Is there a gap in a qutrit chain with the move 10 ↔ 20?

Each site of an infinite chain has the states |0⟩, |1⟩, |2⟩, and H = Σhᵢ, where hᵢ acts on 2 consecutive sites as P₁ + P₂, with orthogonal projectors on
P₁: 3|10⟩ − 2|20⟩
P₂: |21⟩
Bound Δ, the infimum of the positive spectrum over all finite defects and domain walls between zero-energy states.

All bounds are rounded outwards (lower ones down, upper ones up). The percentage width comes from the printed bounds.

The moves conserve the count N(1) + N(2). Up to period 3, the repeating patterns on which no term acts are 0, 1 and 2.

Upper bounds. H maps a finite defect in such patterns only to other shapes and positions of it, and any positive level among these is at least Δ. A search of thousands of defects for low levels gave these examples:
- …222 02 111… and …222 102 111… form a closed class, which stays in place. On it 13H = [[17,−6], [−6,35]]. Here the lowest level is (26 − 3√13)/13 ≤ 1.168.
- …222 111… cannot move. On it H = 1.
- …222 000… and …222 1 000… form a closed class, which stays in place. On it 13H = [[4,−6], [−6,22]]. Here the lowest level is (13 − 3√13)/13 ≤ 0.167950.

On 3 sites, h₁+h₂ splits the strings on which it acts into connected classes:
010 020 (and 4 more with this spectrum): [[9,−6], [−6,4]]/13, eigenvalues 0, 1
021 (and 4 more with this spectrum): 1
210 220: [[22,−6], [−6,4]]/13, characteristic polynomial 13x² − 26x + 4, eigenvalues (13 − 3√13)/13, (13 + 3√13)/13

A short certificate, checked exactly, is M = {h₁,h₂} + ΣᵢΣ_P aᵢ(P) Pᵢ ≥ 0, where h = ΣP:
projector | a₁, a₂ | 1 − Σa
P₁ | 0.01, 0.84 | 0.15
P₂ | 0.84, 0.01 | 0.15
The anticommutators have total weight 1 at distance 1, as in H², and farther terms commute and have products ≥ 0. So the translates of M add up to at most H² − 0.15H, and Δ ≥ 0.15. On each class of connected states on which a term acts, M is
010 020 (and 1 more with this spectrum): [[189,−126], [−126,84]]/325, eigenvalues 0, 21/25
021 (and 2 more with this spectrum): 1/100
100 200 (and 2 more with this spectrum): [[9,−6], [−6,4]]/1300, eigenvalues 0, 1/100
210 220: [[912,−276], [−276,84]]/325, eigenvalues 0.00134, 3.06
211 (and 1 more with this spectrum): 21/25

Lower bounds. Let εₘ be the least nonzero level of m consecutive terms with open ends. Terms more than 1 apart commute, so their products are ≥ 0, and ‖h‖ ≤ 1. Squaring the block and adding its translates, as Knabe did, then gives Δ ≥ (mεₘ − 1)/(m − 1). Gosset and Mozgunov's weights j(m + 1 − j) on the terms give (28/27)(ε₆ − 3/28) at m = 6. More flexibly, a semidefinite program makes Σᵢⱼhᵢhⱼ/(m − |i − j|) − γΣhᵢ/m + Y⊗1 − 1⊗Y ≥ 0 on the block, where Y acts on the excited states of m − 1 terms, within each class of strings that they connect. Over all translates Y cancels and only distant products are missing, so H² ≥ γH and Δ ≥ γ.
m | largest matrix | εₘ ≥ | in the class of | Knabe | Gosset–Mozgunov | unknowns in Y | γ | seconds
2 | 2 | 0.1679 | 210 | none | none | 2 | 0.167949 | 0.04
3 | 4 | 0.1679 | 0210 | none | none | – | not run | 0.02
4 | 4 | 0.1679 | 00210 | none | none | – | not run | 0.04
5 | 8 | 0.1679 | 000210 | none | 0.0273 | – | not run | 0.09
6 | 8 | 0.1679 | 0000210 | 0.00148 | 0.0630 | – | not run | 0.2

What mattered at m = 2. Each version of that inequality is limited by a worst block state (uncertified), whose products at distance 0, 1, … add up to about the best γ, in units of its energy.
version | % of its energy in the leading parts of h | products by distance | γ
Y = 0 | P₁: 50, P₂: 50 | 1.000, −1.664 | none
full | P₁: 50, P₂: 50 | 1.000, −0.832 | 0.167949

So 0.167949 ≤ Δ ≤ 0.167950, a width of under 0.001% of the upper bound.